Sums of squares for a spin-½ chain with XXZ, ZXX, XZ and ZX terms

Each site n ∈ ℤ has a spin ½, with Pauli matrices Xₙ, Yₙ, Zₙ, and

H = Σₙ [−XₙXₙ₊₁Zₙ₊₂ − ZₙXₙ₊₁Xₙ₊₂ − 2 (XₙZₙ₊₁ + ZₙXₙ₊₁)].

Bound the ground-state energy per site, e, by writing H as a constant plus squares.

Bounds are rounded outwards (lower ones down, upper ones up). Gaps come from the printed numbers.

Term by term, e ≥ −6. Anticommuting terms do better, with a term shared among its translates where that helps: (−X₁Z₂ − X₂X₃Z₄ − X₂Z₃)² = 3 and (−Z₁X₂X₃ − Z₂X₃ − Z₃X₄)² = 3, so e ≥ −√3 − √3 ≥ −3.465.

A square A†A has a nonnegative mean, and a Pauli string's lies in [−1, 1]. Write ≃ for equality once summed over translates.
A = 10 − X₃ − 6Z₂X₃ − 5Z₃X₄ − 4Z₁X₂X₃ − 2Z₃X₄X₅ has A†A = 182 + 12Z₂ − 20X₃ + 20X₅ + 8Z₁X₂ − 120Z₂X₃ − 100Z₃X₄ − 80Z₁X₂X₃ − 40Z₃X₄X₅ ≃ 182 + 12Z₁ − 212Z₁X₂ − 120Z₁X₂X₃.
B = 10 − X₃ − 2Z₃ − 6Z₂X₃ − 5Z₃X₄ − 4Z₁X₂X₃ has B†B = 182 + 12Z₂ − 20X₃ − 40Z₃ + 20X₄ + 8Z₁X₂ − 120Z₂X₃ − 100Z₃X₄ − 80Z₁X₂X₃ ≃ 182 − 28Z₁ − 212Z₁X₂ − 80Z₁X₂X₃.
C = 12 − X₃ − 6X₂Z₃ − 7X₃Z₄ − 2X₁X₂Z₃ − 5X₃X₄Z₅ has C†C = 259 + 24X₁ − 24X₃ + 14Z₄ − 144X₂Z₃ − 168X₃Z₄ + 10X₄Z₅ − 48X₁X₂Z₃ − 120X₃X₄Z₅ ≃ 259 + 14Z₁ − 302X₁Z₂ − 168X₁X₂Z₃.
D = 10 − X₂ − 2Z₂ − 5X₁Z₂ − 6X₂Z₃ − 4X₂X₃Z₄ has D†D = 182 + 20X₁ − 20X₂ − 40Z₂ + 12Z₃ − 100X₁Z₂ − 120X₂Z₃ + 8X₃Z₄ − 80X₂X₃Z₄ ≃ 182 − 28Z₁ − 212X₁Z₂ − 80X₁X₂Z₃.
The summand of H is then ≃ 0.00613 A†A + 0.0033 B†B + 0.00507 C†C + 0.00186 D†D − 3.36791 − 0.00006 Z₁ − 0.07454 X₁Z₂ − 0.00084 Z₁X₂ + 0.00056 X₁X₂Z₃ − 0.0004 Z₁X₂X₃, so e ≥ −3.44431, after subtracting the sizes of the leftover strings.

Matrix-product states of bond dimension χ give e ≤ −3.192 (χ = 2), −3.2053 (χ = 4) and −3.2062 (χ = 8 to 32). From its unrounded means, the best has ⟨A†A⟩ = 12.4, ⟨B†B⟩ = 8.5, ⟨C†C⟩ = 17.1 and ⟨D†D⟩ = 8.5. With their weights these contribute 0.076 + 0.028 + 0.087 + 0.016 = 0.207 to its excess of about 0.238 over −3.44431, and the leftover strings the rest. The best product state found has −2.7285, which puts the correlation energy at about 0.4777. Gaps to −3.2062 below are fractions of that.

A semidefinite program finds the best squares built from all strings, of limited length, in a window of sites, with leftover terms of H bounded by their size:

most factors | most sites spanned | window | strings | e ≥ | gap | time
1 | 1 | 4 | 13 | −6 | 585% | 0.02 s
1 | 1 | 12 | 37 | −6 | 585% | 0.03 s
2 | 2 | 4 | 40 | −3.317 | 23% | 0.03 s
2 | 2 | 10 | 112 | −3.257 | 11% | 0.4 s
2 | 3 | 6 | 100 | −3.222 | 3.3% | 0.3 s
3 | 3 | 4 | 112 | −3.258 | 11% | 0.2 s
3 | 3 | 6 | 208 | −3.2128 | 1.4% | 3 s
2 | 3 | 10 | 184 | −3.2141 | 1.7% | 3 s

So −3.2128 ≤ e ≤ −3.2062. The lower bound comes from the row (3, 3, 6), by a separate certificate that is not printed. The row (2, 3, 6) falls from −3.222 to −3.230 when the squares may not use Xₙ anywhere, −3.228 without Zₙ, −3.226 without Yₙ, −3.225 without YₙXₙ₊₁, −3.224 without XₙXₙ₊₁, −3.224 without ZₙZₙ₊₁, −3.224 without YₙZₙ₊₁ and −3.224 without ZₙYₙ₊₁. Other strings, which it uses no more than these, were not tested.

uncertified mean | best row's optimum | trial state
XₙXₙ₊₁Zₙ₊₂ | 0.405 | 0.401
ZₙXₙ₊₁Xₙ₊₂ | 0.405 | 0.401
XₙZₙ₊₁ | 0.601 | 0.601
ZₙXₙ₊₁ | 0.601 | 0.601
Zₙ | 0.487 | 0.500